Combining N-representability conditions on a budget: the valence electrons of TiH⁺

TiH⁺. It lies along z. Bond lengths in Å: Ti–H 1.73. We keep 4 electrons in 7 localized ROHF/def2-TZVP orbitals of the triplet, and freeze the other 18. Filled in the mean field: 1 = σ(Ti–H). Half filled: 2 = dx²−y²(Ti), 3 = dyz(Ti). Empty: 4 = sd(Ti), 5 = dxz(Ti), 6 = dxy(Ti), 7 = σ*(Ti–H).

H = Σ h_pq E_pq + ½ Σ (pq|rs)(E_pq E_rs − δ_qr E_ps), where E_pq = a_p†a_q + b_p†b_q, and a and b annihilate up and down electrons. Our bounds are for this finite model, defined by these rounded integrals, with h_pq = h_qp, (pq|rs) = (qp|rs) = (rs|pq) and all others zero. Repulsion integrals under 5 were replaced by their mean field. All energies are in millihartree.
h11 = −1767, h22 = −1897, h33 = −1925, h44 = −1689, h55 = −1901, h66 = −1876, h77 = −1412, h12 = 49, h14 = 150, h17 = −9, h24 = 22, h27 = 27, h47 = 260
(11|11) = 513, (11|22) = 324, (11|33) = 341, (11|44) = 301, (11|55) = 341, (11|66) = 318, (11|77) = 355, (22|22) = 665, (22|33) = 610, (22|44) = 495, (22|55) = 608, (22|66) = 618, (22|77) = 390, (33|33) = 672, (33|44) = 514, (33|55) = 602, (33|66) = 602, (33|77) = 406, (44|44) = 445, (44|55) = 487, (44|66) = 490, (44|77) = 348, (55|55) = 632, (55|66) = 584, (55|77) = 396, (66|66) = 632, (66|77) = 383, (77|77) = 353
(12|12) = 5, (13|13) = 8, (14|14) = 15, (15|15) = 10, (17|17) = 87, (23|23) = 29, (24|24) = 23, (25|25) = 21, (26|26) = 15, (27|27) = 12, (34|34) = 12, (35|35) = 25, (36|36) = 25, (37|37) = 10, (45|45) = 14, (46|46) = 24, (47|47) = 56, (56|56) = 24, (57|57) = 12, (67|67) = 10
(11|14) = −35, (11|17) = −108, (11|27) = −12, (11|47) = −40, (22|12) = −25, (22|14) = −54, (22|17) = 61, (22|24) = −16, (22|27) = −17, (22|47) = −126, (33|12) = −25, (33|14) = −62, (33|17) = 61, (33|24) = −23, (33|27) = −17, (33|47) = −141, (44|12) = −17, (44|14) = −44, (44|17) = 46, (44|24) = −17, (44|27) = −11, (44|47) = −101, (55|12) = −25, (55|14) = −59, (55|17) = 57, (55|27) = −23, (55|47) = −129, (66|12) = −21, (66|14) = −51, (66|17) = 59, (66|24) = −23, (66|27) = −12, (66|47) = −121, (77|12) = −10, (77|14) = −37, (77|17) = −20, (77|27) = −13, (77|47) = −65
(12|17) = −7, (12|27) = 6, (12|47) = 9, (13|23) = −6, (13|37) = 5, (13|56) = 5, (14|27) = 5, (14|47) = 25, (15|36) = 6, (15|57) = 7, (16|67) = 5, (17|47) = −22, (23|37) = −5, (23|56) = −12, (24|27) = −8, (24|47) = 5, (25|36) = 9, (25|45) = −5, (25|57) = 5, (27|47) = 8, (35|46) = 12, (36|45) = −6, (36|57) = 7, (37|56) = 5, (45|57) = −7, (46|67) = −7

What is the best lower bound on the energy E of the lowest triplet that we can find, if the conditions that we add to P, Q and G may cost 800 in all? The variational 2-RDM (two-electron reduced density matrix) lower bound, or bootstrap, is a semidefinite program. Its unknowns are the one- and two-body moments (expectation values), and it minimizes ⟨H⟩ under conditions that the true state meets. The moments that it finds, the minimizer, need not be those of any state. They can be taken real, and averaged over spin rotations and the changes of orbitals' signs that leave H unchanged. For an open shell, averaging over rotations makes the program smaller but the bound weaker. We start with the sum rules ⟨N⟩ = 4, ⟨E_pq N⟩ = 4⟨E_pq⟩ and ⟨S²⟩ = 2, and with ⟨O†O⟩ ≥ 0 for every O that removes two electrons (the P condition), adds two (Q) or moves one (G).

For orbital 1, say, α1 = a1†a1, β1 = b1†b1, α1′ = 1 − α1, n1 = E11, m1 = 2 − n1, q1 = n1 − 1, S1 is its spin, and s1 and d1 project on single and double occupation. A configuration lists the number of electrons in each orbital. The upper bound comes from a truncated configuration-interaction (CI) trial state, here CI in the configurations 2110000, 2000110, 2011000, 0110002, 0000112, 1110001, 2010001, 1000111, 1100110, 1001110, 0112000 and 1010200, at −4961.195. Its main configurations, with their weights rounded down, are 2110000 71.2%, 2000110 25.7%, 2011000 1.0%, 0110002 0.90%, 0000112 0.36%, 1110001 0.25%. We build several such states with the help of full CI, which is affordable here, and pick one with a small error. Full CI also guides the search, by showing how much is left to gain. Numbers are computed in floating point unless they are called proved. Proved bounds are rounded outwards. Unproved energies and gains can be off by 1 in their last digit, as we round them so that they add up. Working uses the printed numbers, an expectation value given without working uses the unrounded moments, and a 0 may be a small number rounded.

P, Q and G give −4964.993, which leaves a gap of 3.798. We show a few of the moments, rounded, in units of 10⁻⁴. We mostly pick ones that differ a lot from the trial state's, or that a test below depends on.
moment | meaning | trial state | minimizer
d7 | σ*(Ti–H) doubly occupied | 127 | 185
n4 | electrons in sd(Ti) | 111 | 627
m1n4 | holes in σ(Ti–H) times electrons in sd(Ti) | 10 | 472
m1n7 | holes in σ(Ti–H) times electrons in σ*(Ti–H) | 547 | 833
S2·S7 | spin correlation of dx²−y²(Ti) and σ*(Ti–H) | 5 | 41
S4·S7 | spin correlation of sd(Ti) and σ*(Ti–H) | 0 | 71
E71² | a pair from σ(Ti–H) to σ*(Ti–H) | −2220 | −2647
Against the trial state, the minimizer changes the terms of H that move no electrons by +9.33. Among the others, it saves most on moving a pair from σ(Ti–H) to σ*(Ti–H) (−3.71), then an electron from σ(Ti–H) to σ*(Ti–H) (−2.22), then an electron from dx²−y²(Ti) to sd(Ti) (−1.79).

Erdahl's T1 condition is ⟨O†O + OO†⟩ ≥ 0 for any sum O of products of three annihilators. The three-body terms cancel. T2 is like T1, but for products of a creator followed by two annihilators. The negative eigenvalues of the whole T1 matrix, over spin orbitals, add up to −439 in those units, with most weight on products of the orbitals 157 (31%), 147 (29%), 114 (9%) and 117 (8%). Those of T2 add up to −4701, led by 2†17 (8%), 3†17 (5%), 7†17 (5%) and 4†17 (4%).

To find the numbered tests, we scan thousands of simple inequalities at the minimizer, and pick a few that it breaks, favouring short ones with a large estimated gain.

(1) The spin of sd(Ti) can couple to σ*(Ti–H) only while that holds one electron, and S4·S7 is −¾ in a singlet and ¼ in a triplet. So S4·S7 ≤ ¼ s7.
⟨¼ s7 − S4·S7⟩ = ¼(87) − 71 ≈ −49, which is impossible. The trial state gives 13.1.

(2) While σ*(Ti–H) holds one electron, the other orbitals have spin ½ or 3/2, to make 1 in all. Then S7·S = ½(S² + S7² − (S − S7)²) is 1 or −½. So S7·S ≤ s7.
⟨S7·S⟩ = ⟨¾ s7 + S1·S7 + S2·S7 + S3·S7 + S4·S7 + S5·S7 + S6·S7⟩ = ¾(87) + (−19) + 41 + 31 + 71 + 29 + 13 ≈ 231
⟨s7 − S7·S⟩ = 87 − 231 = −144, which is impossible. The trial state gives 0.6.

(3) This tests the spins and occupations of σ(Ti–H), sd(Ti) and σ*(Ti–H) with the T1 operators u = a1a4b7, v = a1b4a7 and w = b1a4a7, writing (u,v) for ⟨u†v + vu†⟩.
(u,u) = ⟨α1α4β7 + α1′α4′β7′⟩ = ⟨α1′ − α1′α4 − α1′β7 + α4β7⟩ = 279 − 136 − 202 + 58 = −1, which is already impossible
(v,v) = ⟨α1β4α7 + α1′β4′α7′⟩ = ⟨α1′ − α1′β4 − α1′α7 + β4α7⟩ = 279 − 101 − 215 + 58 = 21
(w,w) = ⟨β1α4α7 + β1′α4′α7′⟩ = ⟨β1′ − β1′α4 − β1′α7 + α4α7⟩ = 279 − 101 − 202 + 106 = 82
(u,v) = ⟨−a4†b7†b4a7⟩ = 47
(u,w) = ⟨−a1†b7†b1a7⟩ = −13
(v,w) = ⟨−a1†b4†b1a4⟩ = −35
For O = 5u − 4v − w, (O,O) = 25(−1) + 16(21) + 82 − 40(47) − 10(−13) + 8(−35) = −1637, which is impossible. The trial state gives 703.

(4) W = S1·S7 − 2 S4·S7 vanishes unless σ*(Ti–H) has an unpaired electron. If only orbital 1 has one too, W ≥ −¾, and if only 4 has, W ≥ −½. If both have, W is −¼ in the quartet and ¼ ± ½√7 in the doublets. So, rounding down, W ≥ −(9/8) s7.
⟨(9/8) s7 + S1·S7 − 2 S4·S7⟩ = (9/8)(87) + (−19) − 2(71) ≈ −63, which is impossible. The trial state gives 52.

Braces limit O to some orbitals. Three sets in braces give the orbitals for each of O's three factors. Doublet or quartet limits O to that spin. We can ask that a few orbitals have a positive reduced density matrix, with only the electron numbers and spins that the other orbitals can complete. Its higher moments are new unknowns, shared with any other condition on those orbitals.
A condition's cost is its number of Lagrange multipliers: one for an equation or inequality, and r(r + 1)/2 for each spin block with r rows, which makes 3724 for P, Q and G. Its least eigenvalue is that of its matrix at the current minimizer, in the moments' units, with a row for each distinct product of operators. Its gain is the rise in the bound when we add it and solve again. A density matrix has a row for each allowed state. Higher moments are chosen to make the least eigenvalue as large as possible, even where kept conditions share them.
These are the candidates, each tried on its own. Some come from the tests. The others are of types drawn at random, with any orbitals picked from many choices for a large estimated gain, at this minimizer or at the one with another candidate added.
condition | cost | least eigenvalue | gain
(a) T1 on {1,4,7} | 37 | −49 | 0.570
(b) (1) for every choice of orbitals | 42 | – | 0.223
(c) density matrix of {2,5,7} | 77 | −6.9 | 0.089
(d) quartet T1 on {1,2,4,5,6,7} | 210 | −15 | 0.015
(e) T1 on {1,4,5,7} | 220 | −49 | 0.858
(f) T1 on {1,2,4,7} | 220 | −71 | 0.803
(g) density matrix of {1,3,4,7} | 427 | −5.0 | 1.539
(h) T1 on {4,7}{1,2,5,7}{1,2,5,7} | 451 | −68 | 0.885

Do the gains add? We try some pairs.
conditions | cost | sum of their gains | gain together
(a) and (f) | 257 | 1.373 | 0.803
(a) and (h) | 488 | 1.455 | 0.931
(b) and (c) | 119 | 0.312 | 0.305
(b) and (d) | 252 | 0.238 | 0.227
(b) and (e) | 262 | 1.081 | 0.952
(b) and (h) | 493 | 1.108 | 0.952
(c) and (g) | 504 | 1.628 | 1.765
(d) and (h) | 661 | 0.900 | 0.895
(e) and (g) | 647 | 2.397 | 1.685
(e) and (h) | 671 | 1.743 | 1.010
(f) and (h) | 671 | 1.688 | 1.004
(g) and (h) | 878 | 2.424 | 1.727
Of these pairs, (e) and (h) overlap most, by 0.733. (c) and (g) help each other most, by 0.137.

These are all the combinations that fit the budget and leave no room for another candidate.
conditions | cost | sum of their gains | gain together
(a), (b), (c), (d) and (e) | 586 | 1.755 | 1.015
(a), (b), (c), (d) and (f) | 586 | 1.700 | 1.095
(a), (b), (c), (d) and (g) | 793 | 2.436 | 1.776
(a), (b), (c), (e) and (f) | 596 | 2.543 | 1.224
(a), (b), (c) and (h) | 607 | 1.767 | 1.061
(a), (b), (d), (e) and (f) | 729 | 2.469 | 1.169
(a), (b), (d) and (h) | 740 | 1.693 | 1.018
(a), (b), (e) and (g) | 726 | 3.190 | 1.711
(a), (b), (e) and (h) | 750 | 2.536 | 1.079
(a), (b), (f) and (g) | 726 | 3.135 | 1.715
(a), (b), (f) and (h) | 750 | 2.481 | 1.079
(a), (c), (d), (e) and (f) | 764 | 2.335 | 1.160
(a), (c), (d) and (h) | 775 | 1.559 | 1.012
(a), (c), (e) and (g) | 761 | 3.056 | 1.794
(a), (c), (e) and (h) | 785 | 2.402 | 1.072
(a), (c), (f) and (g) | 761 | 3.001 | 1.805
(a), (c), (f) and (h) | 785 | 2.347 | 1.063
(b), (c), (d), (e) and (f) | 769 | 1.988 | 1.238
(b), (c), (d) and (h) | 780 | 1.212 | 1.027
(b), (c), (e) and (g) | 766 | 2.709 | 1.803
(b), (c), (e) and (h) | 790 | 2.055 | 1.141
(b), (c), (f) and (g) | 766 | 2.654 | 1.808
(b), (c), (f) and (h) | 790 | 2.000 | 1.152
We keep (b), (c), (f) and (g). Adding up the separate gains would have chosen (a), (b), (e) and (g), and lost 0.097.

The gap is now 1.990. What is still wrong with the minimizer?
moment | meaning | trial state | minimizer
n4 | electrons in sd(Ti) | 111 | 285
m1n5 | holes in σ(Ti–H) times electrons in dxz(Ti) | 103 | 308
q3n4 | excess electrons in dyz(Ti) times electrons in sd(Ti) | −5 | −170
S3·S5 | spin correlation of dyz(Ti) and dxz(Ti) | 0 | 36
E71² | a pair from σ(Ti–H) to σ*(Ti–H) | −2220 | −2389
Against the trial state, the minimizer changes the terms of H that move no electrons by +4.91. Among the others, it saves most on moving a pair from σ(Ti–H) to σ*(Ti–H) (−1.47), then an electron from σ(Ti–H) to σ*(Ti–H) (−1.10), then an electron from dx²−y²(Ti) to sd(Ti) (−0.85).

The negative eigenvalues of T1 add up to −153, led by 157 (73%), 125 (9%), 117 (7%) and 167 (3%). Those of T2 add up to −1875, led by 2†17 (14%), 3†17 (6%), 1†15 (5%) and 5†17 (4%).

(5) X = α5 + β5 + β7 − β1′ takes integer values, so X(X − 1) ≥ 0.
⟨½X(X − 1)⟩ = ⟨β1′ − β1′α5 − β1′β5 − β1′β7 + α5β5 + α5β7 + β5β7⟩ = 211 − 80 − 74 − 168 + 8 + 40 + 50 = −13, which is impossible. The trial state gives 9.4.

(6) While dxz(Ti) holds one electron, the other orbitals have spin ½ or 3/2, to make 1 in all. Then S5·S = ½(S² + S5² − (S − S5)²) is 1 or −½. So S5·S ≤ s5.
⟨S5·S⟩ = ⟨¾ s5 + S1·S5 + S2·S5 + S3·S5 + S4·S5 + S5·S6 + S5·S7⟩ = ¾(2791) + 10 + 32 + 36 + 21 + 615 + 16 ≈ 2823
⟨s5 − S5·S⟩ = 2791 − 2823 = −32, which is impossible. The trial state gives 9.8.

T2′ extends T2 by letting each of its two squares add its own single annihilators, on any of the same orbitals, to O.
Leaving out each addition in turn would lose 0.003, 0.093, 0.034 and 0.768. For comparison, P, Q and G would leave 2.376 with all of T1 at a cost of 6958, or 0.697 with all of T2′ at a cost of 74781.

For the member of the multiplet with Sz = S, which S₊ annihilates, instead of the average over rotations, P, Q and G alone would cost 10675 and leave an energy gap of 1.523.

For the conditions that we kept, the Lagrange multipliers write H as a constant plus terms with nonnegative expectation values (a sum-of-squares certificate, too long to print). Rounding them and the trial state, checking in exact arithmetic and rounding the result outwards proves −4963.186 ≤ E ≤ −4961.195.
Evaluating the certificate in the trial state shows where the remaining gap is, rounded so as to add up: 0.429 in P, 0.296 in Q, 0.953 in G, 0.010 in (1) for every choice of orbitals, 0.073 in the density matrix of {2,5,7}, 0.042 in T1 on {1,2,4,7} and 0.187 in the density matrix of {1,3,4,7}. Full CI gives −4961.714, so 0.519 of the gap is the trial state's own error.